Rydberg blockade on an 18-site patch of the triangular lattice, at detuning Δ = 1

18 atoms sit on a triangular grid of spacing 1 (dots are empty):
 .   1   2   3   4
   5   6   7   8   9
10  11  12  13  14
  15  16  17  18   .
A radius of 1.3 blockades 39 pairs. No such pair may be doubly excited. In units of half the Rabi frequency, H = −Σ σˣᵢ − Δk on the allowed configurations, where k counts excited atoms and Δ = 1. Bound the lowest energy E₀.

Bounds, including those on Hψ/ψ, ⟨k⟩ and the cliques' levels, are rounded outwards (lower ones down, upper ones up). Widths come from the printed bounds.

Keeping the blockade only inside the cliques {1,5,6}, {2,3,7}, {4,8,9}, {10,11,15}, {12,16,17}, {13,14,18} enlarges the space, which can only lower the energy. Each clique is then a superatom whose drive grows as √size, with lowest level −(1 + √(1 + 4×3))/2 > −2.303, so E₀ ≥ −6×2.303 = −13.818.

Off-diagonal elements are ≤ 0, so E₀ ≥ min Hψ/ψ for any ψ > 0 (Barta). The N(k) configurations with k excitations leave at most F(k) atoms free to be excited. Take ψ = 0.77ᵏ. Then Hψ/ψ (last column) is lowest for an excited set that leaves the most free:
k | N | such a set | its free atoms | F | −k/0.77 − k − 0.77F ≥
0 | 1 | {} | {1…18} | 18 | −13.86
1 | 18 | {1} | {3,4,7…18} | 14 | −13.08
2 | 114 | {1,10} | {3,4,7,8,9,12,13,14,16,17,18} | 11 | −13.07
3 | 314 | {1,3,9} | {10,11,12,13,15,16,17,18} | 8 | −13.06
4 | 376 | {1,3,9,10} | {12,13,16,17,18} | 5 | −13.05
5 | 168 | {1,4,7,14,17} | {10,11,15} | 3 | −13.81
6 | 19 | {1,3,9,10,12,18} | {} | 0 | −13.8
So this ψ gives E₀ ≥ −13.86. From above, ψ = 0.75ᵏ weights the rows by N×0.5625ᵏ ≈ 1, 10.1, 36.1, 55.9, 37.6, 9.46, 0.602. The unrounded weights give ⟨k⟩ ≥ 2.993, so E₀ ≤ −(1 + 2/0.75)⟨k⟩ ≤ −10.97.

Now let ψ be any function of k. Barta gives E₀ ≥ −13.27 if every ratio r(k) = ψ(k+1)/ψ(k) has F(k)r(k) ≤ 13.27 − k − k/r(k−1). Rounding each down:
  r(0) = 13.27/18 → 0.737
  r(1) = (13.27 − 1 − 1/0.737)/14 → 0.779
  r(2) = (13.27 − 2 − 2/0.779)/11 → 0.791
  r(3) = (13.27 − 3 − 3/0.791)/8 → 0.809
  r(4) = (13.27 − 4 − 4/0.809)/5 → 0.865
  r(5) = (13.27 − 5 − 5/0.865)/3 → 0.829
and finally 13.27 − 6 − 6/0.829 ≈ 0.032 ≥ 0. This is a tridiagonal eigenproblem with squared off-diagonals (k+1)F(k) = 18, 28, 33, 32, 25, 18. Rayleigh's upper bound replaces F(k) by its mean (k+1)N(k+1)/N(k), giving 18, 2²×114/18 ≈ 25.3, 3²×314/114 ≈ 24.8, 4²×376/314 ≈ 19.2, 5²×168/376 ≈ 11.2, 6²×19/168 ≈ 4.07.

Barta's and Rayleigh's bounds, each optimized separately, with parameters counted after symmetry and widths relative to the 5.3923 that driving provably gains below −6:
  ψ(k), from the two tridiagonal eigenvalues (6 parameters): [−13.2650, −11.0332], 41%
  a factor per excited atom (9 parameters): [−13.8167, −11.2294], 48%
  × a function of k (14 parameters, 0.1 s): [−12.8258, −11.2565], 29%
  × a factor per free atom (23 parameters, 0.2 s): [−11.8516, −11.3677], 9.0%
  × pair factors at distance 2 in the blockade graph (43 parameters, 0.4 s): [−11.6588, −11.3767], 5.2%
  eigenvector (all 1010 configurations): [−11.3924, −11.3923]

Elsewhere ψ(k) gives [−3.77, −3.58] at Δ = −4, [−9.88, −8.41] at Δ = 0, [−17.54, −14.73] at Δ = 2 and [−120.89, −120.20] at Δ = 20. For large Δ the ends approach −6Δ − 18/Δ and −6Δ − 4.07/Δ.